Magnetization steps of spins 3/2 on a ring of 10 with second-neighbour bonds

All 10 sites have spin s = 3/2. H = Σ J Sᵢ·Sⱼ over 20 bonds:
J = 2 on 1–3, 1–9, 2–4, 2–10, 3–5, 4–6, 5–7, 6–8, 7–9, 8–10
J = 1 on 1–2, 1–10, 2–3, 3–4, 4–5, 5–6, 6–7, 7–8, 8–9, 9–10
Bound the lowest energy E(S) of each total spin. With M the total Sᶻ, which M are provably the ground state's in H − hM?

Bounds on E(S) are rounded outwards (lower ones down, upper ones up), and the largest ε is rounded up. Gaps, steps and percentages come from the printed numbers.

The polarized state has E(15) = 10×2.25 + 10×4.5 = 67.5. A magnon Σ uᵢS⁻ᵢ lowers this by ε if εuᵢ = Σⱼ J sⱼ(uᵢ − uⱼ). Here Σⱼ J sⱼ is 9 on every site, which leads to ε(ε − 6)(ε² − (39/2)ε + 279/4)²(ε² − (45/2)ε + 495/4)² = 0. The largest ε is the top root of ε² − (39/2)ε + 279/4, just under 14.7812 (2-fold). With each spin split into 2s spins 1/2, magnons are bosons whose hard cores and SᶻSᶻ repulsion (J > 0) only raise the energy, so E(15 − k) ≥ 67.5 − 14.7812k, and ε is the saturation field.

For S = 2, split H − 2.25M into solvable pieces and their symmetry images, whose minima add up to a lower bound. S(A) sums the spins on the sites A, and a ⊗ b → c gives the sizes of two spins and of their sum. M′ is a piece's own M:
  0.75 S₁·S(3,9) is least at 3/2 ⊗ 3 → 3/2: 0.75×(−6) = −4.5 [10 images]
  0.25 S(1,2,3)² − 0.75M′ is least at spin 1/2: 0.25×0.75 − 0.75×(1/2) = −0.1875 [10 images]
Bonds in several pieces get their full J: 2×0.5 = 1 on 1–2; 2×0.75 + 0.5 = 2 on 1–3 (and bonds equivalent by symmetry). The pieces' fields total 3×0.75 = 2.25 on every site. Subtract the squares' s(s+1) terms, 28.125. The sum is −10×4.5 − 10×0.1875 − 28.125 = −75, so at M = S, E(S) ≥ −75 + 2.25S.

A moment bound minimizes ⟨H⟩ requiring only ⟨O†O⟩ ≥ 0 for spin polynomials O of a given degree (at degree 3, scalars and vectors on connected sites), and that S² acts as S(S+1) in the moments used. From degree 2 it also uses two facts about a sector's lowest state: ⟨[H, Sᵢ·Sⱼ×Sₖ]⟩ = 0, and ⟨[O, [H, O]]⟩ ≥ 0 for O = Σ c Sᵢ·Sⱼ. At S = 2 the sizes are 5 (<0.1 s), 76 (<0.1 s) and 517 (0.7 s) moments. Certified bounds on E(S), with the pieces retuned for each S:
S | multiplets | magnons ≥ | pieces ≥ | degree 1 ≥ | degree 2 ≥ | degree 3 ≥ | trial ≤
14 | 9 | 52.71 | 51.75 | 31.20 | 52.08 | 52.70 | 52.72
13 | 45 | 37.93 | 36.00 | 17.40 | 37.69 | 38.48 | 38.78
12 | 165 | 23.15 | 20.25 | 4.59 | 24.31 | 25.22 | 25.75
11 | 485 | 8.37 | 5.50 | −7.23 | 11.95 | 12.94 | 13.64
10 | 1197 | −6.41 | −8.75 | −18.07 | 0.60 | 1.62 | 2.47
9 | 2553 | −21.19 | −20.00 | −27.93 | −9.75 | −8.71 | −7.74
8 | 4785 | −35.97 | −30.75 | −36.79 | −19.08 | −18.06 | −16.99
7 | 7965 | −50.75 | −40.50 | −44.68 | −27.39 | −26.41 | −25.27
6 | 11,845 | −65.54 | −50.25 | −51.58 | −34.69 | −33.74 | −32.57
5 | 15,753 | −80.32 | −60.00 | −57.49 | −40.96 | −40.04 | −38.88
4 | 18,657 | −95.10 | −65.25 | −62.42 | −46.18 | −45.29 | −44.20
3 | 19,425 | −109.88 | −68.25 | −66.36 | −50.32 | −49.48 | −48.53
2 | 17,225 | −124.66 | −70.50 | −69.31 | −53.39 | −52.60 | −51.84
1 | 11,925 | −139.44 | −71.25 | −71.28 | −55.41 | −54.65 | −54.12
0 | 4269 | −154.22 | −71.25 | −72.27 | −56.40 | −55.63 | −55.32

Relative to the spectrum's width, about 67.5 + 55.32 = 122.82, the worst gaps to the trial energies are 81% for magnons (at S = 0), 17% for pieces (at S = 5), 18% for degree 1 (at S = 14), 1.7% for degree 2 (at S = 6) and 0.95% for degree 3 (at S = 6).

M = S is lowest wherever its trial energy − hS is below the lower bound − hS′ of every other spin S′. That proves these steps below saturation:
  M = 0 between h = 0 and −54.65 + 55.32 = 0.67
  M = 1 between h = −54.12 + 55.63 = 1.51 and −52.6 + 54.12 = 1.52
  M = 13 between h = 38.78 − 25.22 = 13.56 and 52.71 − 38.78 = 13.93
  M = 14 between h = 52.72 − 38.48 = 14.24 and 67.5 − 52.72 = 14.78
The widest of these, at M = 0, spans 4.5% of the saturation field. The table leaves M = 2, 3, 4, 5, 6, 7, 8, 9, 10, 11 and 12 undecided.